From density inequalities to an energy bound: Sn¹²⁺

Sn¹²⁺ (strontium-like tin) has 38 electrons and a fixed nucleus, with H = Σᵢ(−½∇ᵢ² − 50/rᵢ) + W (continuum, nonrelativistic, atomic units), where W sums 1/rᵢⱼ over 703 pairs. A state with density ρ has kinetic energy T ≥ K∫ρ^(5/3) with K = 2.235 (Lieb–Thirring, with Frank, Hundertmark, Jex and Nam's constant), and ⟨W⟩ ≥ D(ρ) − C∫ρ^(4/3) with C = 1.68 (Lieb–Oxford), where D is the Hartree energy. Use them to bound Sn¹²⁺'s lowest energy E.

Bounds are rounded outwards (lower ones down, upper ones up). Gaps and percentages come from the printed numbers.

The Hartree–Fock determinant [Kr] 4d² ³F gives E ≤ −5975. It has T = 5975 against K∫ρ^(5/3) = 4402, and a repulsion 150 below its Hartree energy against the allowance C∫ρ^(4/3) = 324 (ρ spherically averaged). So Lieb–Thirring gives away 1573, or 26% of T, and Lieb–Oxford 174.

Without W, Lieb–Thirring gives E ≥ −1.471 × 50² × 38^(1/3) ≥ −12364, where the exact shells give −50²(2/2 + 8/8 + 18/18 + 10/32) ≥ −8282. To keep W, use D(ρ) ≥ ∫Vρ − D(σ), which drops D(ρ − σ) ≥ 0. Here σ is a sum of Gaussians of charges q and radii a, with the potential V = Σq erf(r/a)/r. Then E ≥ 38μ − D(σ) + ∫min[Kρ^(5/3) − Cρ^(4/3) − (50/r − V + μ)ρ], minimized over ρ at each point. With (q, a) = (0.64, 0.0082), (4, 0.039), (12.3, 0.13), (20.7, 0.35) and μ = −14, E ≥ −9481. That is still 1199 below the bare shells.

Instead, apply Lieb–Thirring only to a share ε of T, just to tame the concave term, and keep the rest exact. As f(ρ) = εKρ^(5/3) − Cρ^(4/3) ≥ −C²ρ/(4εK), that costs about εT + 38C²/(4εK) = 5975ε + 12.0/ε, which suggests ε ≈ 0.045. The full bound is best at ε = 0.043, which leaves 38 electrons in h = −0.4785∇² − 50/r + V − C²/(0.172K), a shift of about 7.34. Then (q, a) = (1.3, 0.018), (6, 0.074), (17.6, 0.24), (13, 0.66) gives D(σ) ≤ 2074.91 (the unrounded sum of self-energies near 37.5, 194, 515, 102 and cross terms near 116, 107, 28.9, 474, 133, 368) and, per electron, the lower bounds 1s² −1074.44, 2s² −170.42, 2p⁶ −159.86, 3s² −44.88, 3p⁶ −40.68, 3d¹⁰ −32.99, 4s² −19.69, 4p⁶ −18.24, 4d² −15.76, so E ≥ −4292.96 − 2074.91 ≥ −6368.

A better line under f is a tangent to its convex envelope g, taken at the local value of σ: f(ρ) ≥ g(σ) + g′(σ)(ρ − σ). For ε = 0.062, g = f above ρ = (C/(2εK))³ = 223, where the determinant has about 9.6 electrons. Now h = −0.469∇² − 50/r + V + g′(σ), with (q, a) = (0.18, 0.0092), (1.2, 0.021), (6, 0.076), (17.7, 0.24), (12.8, 0.65). The tables give its terms at a few radii (adding V's parts as rounded), and then its filled levels beside the unscreened ones.

r | σ | V | g′(σ)
0.02 | 12300 | 9 + 49 + 87 + 83 + 22 = 250 | 71.4
0.05 | 1900 | 4 + 24 + 78 + 82 + 22 = 210 | 7.68
0.1 | 636 | 2 + 12 + 56 + 79 + 22 = 171 | −2.18
0.2 | 125 | 0.9 + 6.0 + 30.0 + 67.4 + 21.5 = 125.8 | −5.09
0.5 | 7.63 | 0.4 + 2.4 + 12.0 + 35.3 + 18.5 = 68.6 | −5.09
1 | 0.785 | 0.2 + 1.2 + 6.0 + 17.7 + 12.4 = 37.5 | −5.09
2 | under 0.001 | 0.09 + 0.60 + 3.00 + 8.85 + 6.40 = 18.94 | −5.09

subshell | electrons | −50²/(1.876n²) | determinant's orbital energy | level ≥
1s | 2 | −1333 | −1051 | −1028.16
2s | 2 | −333 | −167 | −165.45
2p | 6 | −333 | −156 | −156.55
3s | 2 | −148 | −40.9 | −42.38
3p | 6 | −148 | −36.5 | −38.56
3d | 10 | −148 | −28.5 | −31.41
4s | 2 | −83.3 | −13.8 | −17.47
4p | 6 | −83.3 | −12.1 | −16.10
4d | 2 | −83.3 | −9.54 | −13.71

With D(σ) ≤ 2091.14 (the unrounded sum of self-energies near 1.40, 27.4, 189, 521, 101 and cross terms near 10.6, 15.9, 15.0, 4.00, 103, 99.5, 26.7, 476, 132, 369) and ∫[σg′(σ) − g(σ)] ≤ 95.26, E ≥ −4115.70 − 2091.14 − 95.26 ≥ −6303. Other shares, with σ refitted, give:

ε | constant shift: E ≥ | tangent: E ≥ | gain
0.02 | −6546 | −6542 | 4
0.03 | −6407 | −6389 | 18
0.1 | −6595 | −6336 | 259
0.2 | −7344 | −6502 | 842

Evaluating each step in the determinant splits the gap (uncertified):

step | constant, ε = 0.043 | tangent, ε = 0.062
Lieb–Oxford | 174.0 | 174.0
Lieb–Thirring on εT | 67.6 | 97.5
replacing f by a line | 144.0 | 50.0
D(ρ − σ) | 0.4 | 0.5
the rest (orbital relaxation, mesh and rounding) | 7.0 | 6.0

The pointwise, constant and tangent bounds miss the determinant by 59%, 6.6% and 5.5% of its energy. In the last, Lieb–Oxford causes 53% of the gap. The bound −6303 closes 86% of the bare shells' gap. Onsager's smearing, which needs no share of T, gives the best bound, E ≥ −6116. The pointwise, constant and tangent bounds took 0.5, 0.9 and 5 seconds, but the constant one started from the σ of Onsager's bound, which took 3.